LiH³⁺ at a bond length of 1.5, 4pσ state: a lower bound for an excited state, by cutting at its nodes

An electron moves around two fixed nuclei on the z axis: A, of charge 3, at z = −0.75, and B, of charge 1, at z = 0.75. Its distances are a from A and b from B. In atomic units, without the constant Coulomb energy between A and B,
  H = −∇²/2 + V, with V = −3/a − 1/b.
Use the prolate spheroidal coordinates λ = 2(a + b)/3 and μ = 2(a − b)/3, and let p = λ² − μ², so that λ ≥ 1, −1 ≤ μ ≤ 1 and V = 8μ/(3p) − 16λ/(3p). The eigenfunctions with angular momentum 0 about the axis can be taken to be a function of λ times a function of μ. E is the energy of the one with two nodes in λ and one node in μ, named here by its united-atom limit. Numerically, E ≈ −0.509345 (computed). The task is to prove E ≥ −0.51 without a basis set.

On functions of λ and μ, 1.125p(H + 0.51) acts as the sum of
  L = −(λ² − 1)∂²/∂λ² − 2λ∂/∂λ + 0.57375λ² − 6λ and
  M = −(1 − μ²)∂²/∂μ² + 2μ∂/∂μ + 3μ − 0.57375μ².
Let F be L's eigenvalue with two nodes, and G be M's with one node. If −0.51 is replaced by a higher energy, F + G falls, because p > 0, and it vanishes at E. So the claim is that F + G ≥ 0. Numerically F ≈ −2.2233 and G ≈ 2.2355, so the two lower bounds can afford to lose 0.0122 between them.

To bound an eigenvalue with n nodes, cut the range at any n points. Vanishing there is n conditions, so by the min–max principle the eigenvalue is at least the lowest of the pieces' own lowest eigenvalues, for functions that vanish at the cuts. Nothing is lost if the cuts are at the true nodes. By Barta's inequality, a piece's lowest eigenvalue is at least the infimum of w = Lφ/φ, or Mφ/φ, for any smooth φ that is positive inside it. Take φ to be exp(−S) times a factor that vanishes at the cuts, with separate coefficients in S on each piece. Each round works on one variable, and first tries moving its cuts, if any are free to move. If there are none, or that wins back too little of the loss, it adds a term instead. The terms to try are drawn at random from a short list, with some constants sized from the computed mean of λ on its outermost piece. They are judged by the total over the pieces, since moving the cuts can share out a gain. Optimized values are only computed. The losses come from the printed numbers, as does the final percentage, which is rounded up.

A hydrogen-like 4p orbital with this energy has its radial nodes at r ≈ 1.37 and 3.58. At that distance from the axis in the midplane, λ = √(1 + 16r²/9), so first cut at λ = 2.1 and 4.9.
On 1 ≤ λ ≤ 2.1, with φ = (2.1 − λ) exp(−αλ),
  w = −α²(λ² − 1) + (2α − 6)λ + 0.57375λ² − 2α(λ² − 1)/(2.1 − λ) + 2λ/(2.1 − λ).
The best choice is α ≈ 0.331, for which inf w ≈ −3.38.
On 2.1 ≤ λ ≤ 4.9, with φ = (4.9 − λ)(λ − 2.1) exp(−αλ),
  w = −α²(λ² − 1) + (2α − 6)λ + 0.57375λ² − (2 + 14λ − 6λ²)/((4.9 − λ)(λ − 2.1)) + 2α(7 − 2λ)(λ² − 1)/((4.9 − λ)(λ − 2.1)).
The best choice is α ≈ 0.478, for which inf w ≈ −1.77.
On λ ≥ 4.9, with φ = (λ − 4.9) exp(−αλ),
  w = −α²(λ² − 1) + (2α − 6)λ + 0.57375λ² + 2α(λ² − 1)/(λ − 4.9) − 2λ/(λ − 4.9).
The best choice is α ≈ 0.471, for which inf w ≈ −3.76.

First cut μ at the node of the united atom's spherical harmonic, μ = 0.
On −1 ≤ μ ≤ 0, with φ = −μ exp(−αμ),
  w = 2α(1 − μ²)/μ + 2 − α²(1 − μ²) + (3 − 2α)μ − 0.57375μ².
The best choice is α ≈ 0.000, for which inf w ≈ −1.6.
On 0 ≤ μ ≤ 1, with φ = μ exp(−αμ),
  w = 2α(1 − μ²)/μ + 2 − α²(1 − μ²) + (3 − 2α)μ − 0.57375μ².
The best choice is α ≈ 0.276, for which inf w ≈ 3.8.

Round 1. The bounds lose 1.5 on F and 3.8 on G, so work on G. The lowest piece is −1 ≤ μ ≤ 0. A piece's level rises as it shrinks, so adjust the cut numerically, towards equal bounds. Rounded, the new cut is at μ = −0.5352, and inf w on the pieces is 2.2293 and 2.2289.

Round 2. The bounds lose 1.5 on F and 0.0066 on G, so work on F. The lowest piece is λ ≥ 4.9. A piece's level rises as it shrinks, so adjust the cuts numerically, towards equal bounds. Rounded, the new cuts are at λ = 2.03 and 5.03, and inf w on the pieces is −3.10, −3.08 and −3.13.

Round 3. The bounds lose 0.91 on F and 0.0066 on G, so work on F. An attempt to move the cuts gains little. The piece whose bound is furthest below its own computed level is λ ≥ 5.03, where the best S is about 0.47λ, for which w is 66.26, 4.11, −3.07, 5.35 and 62.54 at λ = 5.2, 6, 7.7, 11.8 and 20. Try another term in S:
  term | inf w on each piece
  1/(1 + λ) | −2.87, −2.43, −0.33
  1/(10 + λ) | −2.87, −2.56, −1.26
  1/λ | −2.91, −2.57, −0.52
  ln(1 + λ) | −2.85, −2.46, −1.12
Keep 1/(1 + λ), which has the highest total, so that S = αλ + β/(1 + λ).

Round 4. The bounds lose 0.65 on F and 0.0066 on G, so work on F. The lowest piece is 1 ≤ λ ≤ 2.03. A piece's level rises as it shrinks, so adjust the cuts numerically, towards equal bounds. Rounded, the new cuts are at λ = 1.887 and 4.697, and inf w on the pieces is −2.275, −2.279 and −2.274.

Round 5. The bounds lose 0.056 on F and 0.0066 on G, so work on F. An attempt to move the cuts gains little. The piece whose bound is furthest below its own computed level is λ ≥ 4.697, where the best S is about 0.6515λ + 13.81/(1 + λ), for which w is −1.502, −2.245, −2.239, −1.586 and 10.953 at λ = 4.8, 5.7, 7.3, 11.5 and 19.7. Try another term in S:
  term | inf w on each piece
  λ² | −2.256, −2.201, −2.274
  ln(1 + λ) | −2.257, −2.188, −2.213
  1/(10 + λ) | −2.257, −2.191, −2.213
  λ³ | −2.257, −2.211, −2.274
  ln(10 + λ) | −2.257, −2.194, −2.207
On the unbounded piece, λ² or λ³ would send w to −∞, so neither is ever used there, and the last entry in such a row is just the old bound.
Keep ln(10 + λ), whose unrounded total is as high as any, so that S = αλ + β/(1 + λ) + γ ln(10 + λ).

Round 6. The bounds lose 0.034 on F and 0.0066 on G, so work on F. The lowest piece is 1 ≤ λ ≤ 1.887. A piece's level rises as it shrinks, so adjust the cuts numerically, towards equal bounds. Rounded, the new cuts are at λ = 1.8817 and 4.6924, and inf w on the pieces is −2.2319, −2.2310 and −2.2319.

Round 7. The bounds lose 0.0086 on F and 0.0066 on G, so work on F. An attempt to move the cuts gains little. The piece whose bound is furthest below its own computed level is λ ≥ 4.6924, where the best S is about 0.7449026λ + 12.02/(1 + λ) − 2.03 ln(10 + λ), for which w is 1.7332, −2.1996, −2.2188, −2.1771 and −0.0061 at λ = 4.8, 5.7, 7.3, 11.5 and 19.7. Try another term in S:
  term | inf w on each piece
  λ³ | −2.2312, −2.2218, −2.2319
  1/λ | −2.2314, −2.2219, −2.2247
  ln(λ) | −2.2314, −2.2241, −2.2289
  λ² | −2.2312, −2.2216, −2.2319
  ln(1 + λ) | −2.2313, −2.2210, −2.2285
Keep 1/λ, which has the highest total, so that S = αλ + β/(1 + λ) + γ ln(10 + λ) + δ/λ.

Round 8. The bounds lose 0.0081 on F and 0.0066 on G, so work on F. The lowest piece is 1 ≤ λ ≤ 1.8817. A piece's level rises as it shrinks, so adjust the cuts numerically, towards equal bounds. Rounded, the new cuts are at λ = 1.881 and 4.692, and inf w on the pieces is −2.2281, −2.2275 and −2.2269.

Round 9. The bounds lose 0.0048 on F and 0.0066 on G, so work on G. An attempt to move the cut gains little. The piece whose bound is furthest below its own computed level is −0.5352 ≤ μ ≤ 1, where the best S is about 0.750042μ, for which w is 2.2376, 2.2402, 2.2398, 2.2362 and 2.2311 at μ = −0.5, −0.1, 0.2, 0.6 and 0.9. Try another term in S:
  term | inf w on each piece
  μ³ | 2.2312, 2.2330
  ln(2 + μ) | 2.2312, 2.2353
  1/(2 + μ) | 2.2311, 2.2348
  ln(2 − μ) | 2.2314, 2.2361
Keep ln(2 − μ), which has the highest total, so that S = αμ + β ln(2 − μ).

The bounds are now about −2.2281 and 2.2314, whose sum is safely positive. So it is enough to prove F ≥ −2.23 and G ≥ 2.23. On each piece, try subsets of the terms, and keep the fewest that leave room for rounding. Round their coefficients one at a time, optimizing the rest again. With these rounded coefficients, each piece's inequality is one for a polynomial on an interval, and is proved by Bernstein subdivision:
  1 ≤ λ ≤ 1.881: φ = (1.881 − λ) exp(−S) with S = 3.678λ − 34.7 ln(10 + λ) + 0.06/λ gives w ≥ −2.23
  1.881 ≤ λ ≤ 4.692: φ = (4.692 − λ)(λ − 1.881) exp(−S) with S = 0.8403λ + 2.146/(1 + λ) − 3 ln(10 + λ) − 0.2/λ gives w ≥ −2.23
  λ ≥ 4.692: φ = (λ − 4.692) exp(−S) with S = 0.7563λ + 8.76/(1 + λ) − 2.4 ln(10 + λ) + 2/λ gives w ≥ −2.23
  −1 ≤ μ ≤ −0.5352: φ = (−0.5352 − μ) exp(−S) with S = 0.7578μ + 0.02 ln(2 − μ) gives w ≥ 2.23
  −0.5352 ≤ μ ≤ 1: φ = (0.5352 + μ) exp(−S) with S = 0.754μ + 0.008 ln(2 − μ) gives w ≥ 2.23
Hence F + G ≥ 0, and E ≥ −0.51, which is within 0.13% of the computed E.